Weighted clusters for the spin-1/2 J–Q model on a bond-depleted square lattice, J = (0.8, 0.8, 1, 1), Q = 5

Spins 1/2 sit on an infinite square lattice with 1/5 of its bonds removed. Its 2D cell has five sites (A1, A2, B1, B2, C), and B1(1,0) is B1 shifted by (1,0) cells. Each cell's eight bonds form four symmetry classes:
class 1, J₁ = 0.8: B1–C, B2–C (making three-site paths)
class 2, J₂ = 0.8: A1–B1(1,0), A2–B2(1,0) (making dimers)
class 3, J₃ = 1: A1–A2(0,−1), A1–A2(1,−1) (making chains)
class 4, J₄ = 1: A1–B1, A2–B2 (making dimers)
H = Σ J Sᵢ·Sⱼ − Q Σ R counts each bond once, with Q = 5 and ħ = 1. Each cell has a term R on the rings A1–A2(0,−1)–B2(1,−1)–A2(1,−1) and A1–A2(1,−1)–A1(1,0)–B1(1,0). On a ring 1–2–3–4, R = Π₁₂Π₃₄ + Π₁₄Π₂₃, with the singlet projector Πᵢⱼ = 1/4 − Sᵢ·Sⱼ. Bound the ground-state energy per site, e.

Bounds are rounded outwards (lower ones down, upper ones up). Unless stated otherwise, gaps and percentages come from the printed numbers.

Let c₁, c₂, c₃, c₄ be the means of ⟨S·S⟩ over each class and r that of ⟨R⟩ over the rings. Then e = 0.32 c₁ + 0.32 c₂ + 0.4 c₃ + 0.4 c₄ − 2r. One bond has S·S = −3/4, 1/4 at total spin 0, 1, with levels −0.6, 0.2 in classes 1 and 2; −0.75, 0.25 in classes 3 and 4. R lies between 0 and 3/2. Term by term, e ≥ −(4/5) × 0.6 − (4/5) × 0.75 − (2/5) × 7.5 = −4.0800.

Any state bounds e from above. These repeat a unit along the given cell vectors, perhaps with commuting or disjoint gates on top, so that interval arithmetic can evaluate them on the infinite lattice.
optimized unit | repeated by | e ≤
ten unentangled spins | (1,0) (1,−2) | −1.36 + 10⁻⁶
one 16-site and four 1-site clusters | (3,−1) (1,1) | −2.0492
two 10-site clusters joined by four 4-site and one 3-site gate | (2,0) (1,−2) | −2.1542

For Anderson's cluster bound, spread one cell's total couplings, 1.6 for c₁, 1.6 for c₂, 2 for c₃, 2 for c₄ and −10 for r, over the matching terms in a cluster, to make an operator W. Averaged over its symmetry copies, ⟨W⟩ = 5e in the ground state, so e ≥ λ/5 for its lowest eigenvalue λ. The weights can be tuned, and other terms added with weights that cancel over equivalent places, since neither changes that average. These are five of 46 clusters tried with tuned weights, each the best trade-off of bound and simplicity in its size range, except V, picked as a weaker contrast:
I, A1 with its four neighbours and two further sites: A1, A2(0,−1), A2(1,−1), B1, B1(1,0), A1(−1,0), C
II, A1 with its four neighbours and four further sites: A1, A2(0,−1), A2(1,−1), B1, B1(1,0), A1(−1,0), A1(1,0), B2(1,−1), C
III, A1 with its four neighbours and six further sites: A1, A2(0,−1), A2(1,−1), B1, B1(1,0), A1(−1,0), A1(1,0), B2(1,−1), C, B2(0,−1), C(1,0)
IV, A1 with its four neighbours and eight further sites: A1, A2(0,−1), A2(1,−1), B1, B1(1,0), A1(−1,0), A1(1,0), B2(1,−1), C, B2(0,−1), B2(2,−1), C(1,0), A2(2,−1)
V, C with its two neighbours and ten further sites: C, B1, B2, A1, A2, A1(−1,0), A2(−1,0), A2(0,−1), A1(−1,1), B1(1,0), B2(1,0), A1(0,1), A2(1,−1)

The table has certified lower bounds on e, with the number of free weights in brackets. The gap is from a row's best bound to the best trial state's energy, relative to 1.9042, that state's depth below the infinite-temperature energy −0.25.
cluster | sites | bonds by class | equal weights | tuned weights | added pair terms | added four-site terms | gap | seconds
I | 7 | 1+2+3+1 | −3.4327 | −2.4899 (3) | −2.4830 (5) | none free | 17% | <0.1
II | 9 | 1+3+4+3 | −2.8184 | −2.3745 (9) | −2.3369 (17) | −2.3297 (62) | 9.2% | 1
III | 11 | 2+3+4+4 | −2.7577 | −2.3325 (11) | −2.2970 (28) | not run | 7.5% | 0.9
IV | 13 | 2+4+5+5 | −2.5830 | −2.2956 (15) | −2.2701 (46) | not run | 6.1% | 11
V | 13 | 2+4+6+2 | −3.4313 | −2.4744 (3) | −2.4606 (11) | not run | 16% | 2
On IV, tuned weights close 67% of the gap from −2.5830 and added pair terms 5.9%. The 11 sites of III beat the 13 of V by 0.1636.

Number the sites of III from 1 to 11. Each row's terms share its weight evenly.
for | terms | equal weight | mean in a ground state of that W | tuned weight
c₁ | 4–9 | 0.8 | −0.117 | 0.6
c₁ | 5–11 | 0.8 | −0.116 | 1
c₂ | 1–5 | 8/15 | −0.159 | 4.4
c₂ | 2–8 | 8/15 | −0.484 | −0.5
c₂ | 4–6 | 8/15 | −0.693 | −2.3
c₃ | 1–2 | 0.5 | −0.458 | 3.4
c₃ | 1–3 | 0.5 | −0.462 | 1.6
c₃ | 2–6 | 0.5 | −0.186 | −0.9
c₃ | 3–7 | 0.5 | −0.189 | −2.1
c₄ | 1–4 | 0.5 | −0.155 | 3.8
c₄ | 2–10 | 0.5 | −0.042 | 2.1
c₄ | 3–8 | 0.5 | −0.480 | −2
c₄ | 5–7 | 0.5 | −0.692 | −1.9
r | 1–2–8–3 | −10/3 | 1.376 | −2.8
r | 6–2–1–4 | −10/3 | 1.041 | −3.8
r | 1–3–7–5 | −10/3 | 1.050 | −3.4
Equal weights let r be 1.041 on 6–2–1–4 but 1.376 on the equivalent 1–2–8–3. Tuning gives these two terms the weights −3.8 and −2.8, and both means become 0.911 in a mixture of the tuned W's lowest states. For total Sᶻ = 1/2, 3/2, 5/2, 7/2, 9/2, W's lowest levels are −11.6651, −11.6651, −11.0282, −10.0377, −6.5940, and no other sector goes below the least of them. With these rounded weights, interval Cholesky factorization proves W ≥ −11.6652, so e ≥ −2.3331. The table's −2.3325 comes from a separate certificate, with the weights tuned to seven decimals.

That optimum still tells apart operators that the lattice makes equivalent. Added terms equalize the sets (a), (b) and (c) in turn, each the best of up to four tried, using five of the 17 further free weights.
set | added terms | mean just before its turn | weight
(a) | S·S on 1–8 | 0.152 | −2.02
(a) | S·S on 2–4 | 0.190 | 0.27
(a) | S·S on 3–5 | 0.214 | 0.94
(a) | S·S on 6–10 | 0.223 | 0.81
(b) | S·S on 4–5 | 0.173 | −0.79
(b) | S·S on 8–10 | 0.222 | 0.79
(c) | S·S on 2–5 | 0.146 | −0.77
(c) | S·S on 6–8 | 0.194 | 0.77
The 16 earlier weights are now 0.64, 0.96, 3.27, 1.01, −2.68, 3.4, 0.85, 0.11, −2.36, 2.43, 3.35, −2.08, −1.7, −2.27, −4.25, −3.48. With this rounding, W ≥ −11.5235, so e ≥ −2.3047, a gain of 0.0284. With unrounded weights, the three steps bring 69%, 16% and 15% of the gain. The table's −2.2970 comes from a separate certificate, with all 28 free weights tuned to seven decimals.

The best lower bound is the table's entry for IV with added pair terms, whose certificate isn't printed. So −2.2701 ≤ e ≤ −2.1542, which is 0.7942 to 0.9101 below the unentangled state's −1.36. Diagonalizing 20 sites with periods (2,0) (1,−2) gives an uncertified −2.3319, which the lower bound rules out for the infinite lattice.
uncertified mean | optimum of cluster IV | best trial state | difference × coefficient in e
c₁ | −0.3800 | −0.2631 | 0.0374
c₂ | −0.3227 | −0.3250 | −0.0007
c₃ | −0.3380 | −0.3374 | 0.0002
c₄ | −0.3292 | −0.3369 | −0.0031
r | 0.8891 | 0.8482 | 0.0818
The last column adds up to 0.1156, which differs from cluster IV's gap of 0.1159 owing to rounding.

Retuning cluster IV, without added terms, at other values of Q gives these bounds, beside some of its uncertified means:
Q | e ≥ | r
2 | −1.2281 | 0.88
3 | −1.5817 | 0.89
4 | −1.9379 | 0.89
6 | −2.6542 | 0.90
7 | −3.0136 | 0.90
9 | −3.7337 | 0.90
Used as a trial state at another Q, the original ground state has energy e + (−0.4 r)(Q − 5), which can't be below that row's bound. Since e ≤ −2.1542, Q = 9 gives r ≤ (−3.7337 + 2.1542)/(−1.6) ≤ 0.988 and Q = 2 gives r ≥ (−1.2281 + 2.1542)/1.2 ≥ 0.771.